The order of the levels of a three-quarter-power potential for bottom–charm mesons

In the continuum in three dimensions, H = −0.4∇² + V(r), in GeV and GeV⁻¹, for a reduced mass of 1.25, with V(r) = −0.6/r^(3/4) + 0.3r^(3/4). A level's label starts with its number of radial nodes plus one. In what order do the lowest levels come, and how short a proof does each step have?

Bounds are rounded outwards (lower ones down, upper ones up), and each staircase's heights away from the curve that it bounds, sometimes with an extra margin. Gaps between levels come from the printed numbers.

At a fixed energy ε, w = √r times the radial function obeys w″ = Qw in the variable ln r, with Q = (ℓ + ½)² + 2.5r²(V − ε). By Sturm's theorem its zeros count the sector's levels below ε, and raising Q can only remove zeros. So a staircase above Q can prove that one level is below ε, and a staircase below Q that the next is above. The table lists consecutive levels from a validated integration, with the running number of states, not counting spin. It then gives the uncertified kinetic energy, the gap to the next level, between the middles of their intervals and relative to the lower one's kinetic energy, a separating ε, and the fewest steps found for the two staircases, with at most 60 each and round radii.

level | E between | states | ⟨T⟩ | gap | ε | steps
1s | 0.2041 and 0.2042 | 1 | 0.352 | 117% | 0.49 | 5 + 3
1p | 0.6173 and 0.6174 | 4 | 0.348 | 42% | 0.69 | 10 + 15
2s | 0.7640 and 0.7641 | 5 | 0.389 | 30% | 0.85 | 16 + 11
1d | 0.8821 and 0.8822 | 10 | 0.378 | 33% | 0.94 | 10 + 13
2p | 1.0075 and 1.0076 | 13 | 0.413 | 21% | 1.05 | 25 + 7
1f | 1.0922 and 1.0923 | 20 | 0.413 | 8.3% | – | none found
3s | 1.1265 and 1.1266 | 21 | 0.448 | 17% | 1.18 | 33 + 33
2d | 1.2031 and 1.2032 | 26 | 0.443 | 16% | 1.25 | 19 + 12
1g | 1.2723 and 1.2724 | 35 | 0.448 | – | – | –

Two of these pairs of staircases are written out below. On a step of height ±k², let a be k times its length in ln r. Then y = w′/w becomes k(y + k tanh a)/(k + y tanh a) for +k², and k(y − k tan a)/(k + y tan a) for −k². A finite first step starts w at y = k, and the last step adds a zero if it's entered with y < −k. A wall is an infinitely high step, which starts w at zero or ends the count. Each row gives the radius where a step ends, its height (proved in interval arithmetic), a, the new y and the zeros so far. The proof itself uses unrounded a and y.

For 1p < 0.69, Q = 0.075(30 − 20r^(5/4) − 23r² + 10r^(11/4)), and a staircase above Q must give at least one zero:
r | height | a | y | zeros
0.73 | 2.26 | – | 1.503 | 0
1.1 | 0.64 | 0.3280 | 1.101 | 0
1.4 | −0.55 | 0.1789 | 0.7625 | 0
1.75 | −1.52 | 0.2751 | 0.3529 | 0
2.15 | −2.55 | 0.3287 | −0.1784 | 0
3.2 | −3.45 | 0.7387 | −2.049 | 0
3.8 | −1.14 | 0.1835 | −3.490 | 0
4.6 | 5.5 | 0.4481 | −6.686 | 0
6.2 | 34.55 | 1.755 | 16.10 | 1
∞ | wall | – | – | 1

For 2s > 0.69, Q = 0.025(10 − 60r^(5/4) − 69r² + 30r^(11/4)), and a staircase below Q must give at most one zero:
r | height | a | y | zeros
0.092 | 0.16 | – | 0.4000 | 0
0.18 | 0.02 | 0.09492 | 0.3261 | 0
0.285 | −0.18 | 0.1950 | 0.2104 | 0
0.39 | −0.42 | 0.2033 | 0.07199 | 0
0.48 | −0.65 | 0.1674 | −0.06330 | 0
0.6 | −0.98 | 0.2209 | −0.2898 | 0
0.72 | −1.34 | 0.2111 | −0.5682 | 0
0.86 | −1.78 | 0.2371 | −0.9927 | 0
1.05 | −2.39 | 0.3086 | −1.868 | 0
1.35 | −3.37 | 0.4614 | −5.627 | 0
3.5 | −6.01 | 2.335 | −0.9054 | 1
4.1 | −4.56 | 0.3379 | −1.946 | 1
4.7 | −1.18 | 0.1484 | −2.878 | 1
5.6 | 4.64 | 0.3774 | −4.055 | 1
∞ | 18.85 | – | k ≈ 4.342 | 1

For 1d < 0.94, Q = 6.25 − 1.5r^(5/4) − 2.35r² + 0.75r^(11/4), and a staircase above Q must give at least one zero:
r | height | a | y | zeros
1.25 | 6.26 | – | 2.502 | 0
1.75 | 1.99 | 0.4747 | 1.752 | 0
2.15 | −0.47 | 0.1411 | 1.214 | 0
2.55 | −2.36 | 0.2621 | 0.6615 | 0
3 | −4.02 | 0.3258 | −0.01435 | 0
4.2 | −5.4 | 0.7819 | −2.336 | 0
4.9 | −1.8 | 0.2068 | −4.125 | 0
5.8 | 7.99 | 0.4766 | −8.138 | 0
7.7 | 53.23 | 2.067 | 13.35 | 1
∞ | wall | – | – | 1

For 2p > 0.94, Q = 0.05(45 − 30r^(5/4) − 47r² + 15r^(11/4)), and a staircase below Q must give at most one zero:
r | height | a | y | zeros
0.57 | 0.9 | – | 0.9487 | 0
0.85 | −0.2 | 0.1787 | 0.6275 | 0
1.05 | −1.1 | 0.2216 | 0.3447 | 0
1.3 | −2.3 | 0.3239 | −0.1528 | 0
1.55 | −3.5 | 0.3291 | −0.8144 | 0
1.85 | −5 | 0.3956 | −2.062 | 0
2.2 | −6.6 | 0.4451 | −5.327 | 0
4.6 | −10.3 | 2.367 | −0.8339 | 1
5.2 | −7.8 | 0.3424 | −2.047 | 1
5.8 | −3.3 | 0.1984 | −3.119 | 1
6.6 | 3.9 | 0.2552 | −4.337 | 1
9 | 18.5 | 1.334 | −4.845 | 1
∞ | 104.1 | – | k ≈ 10.20 | 1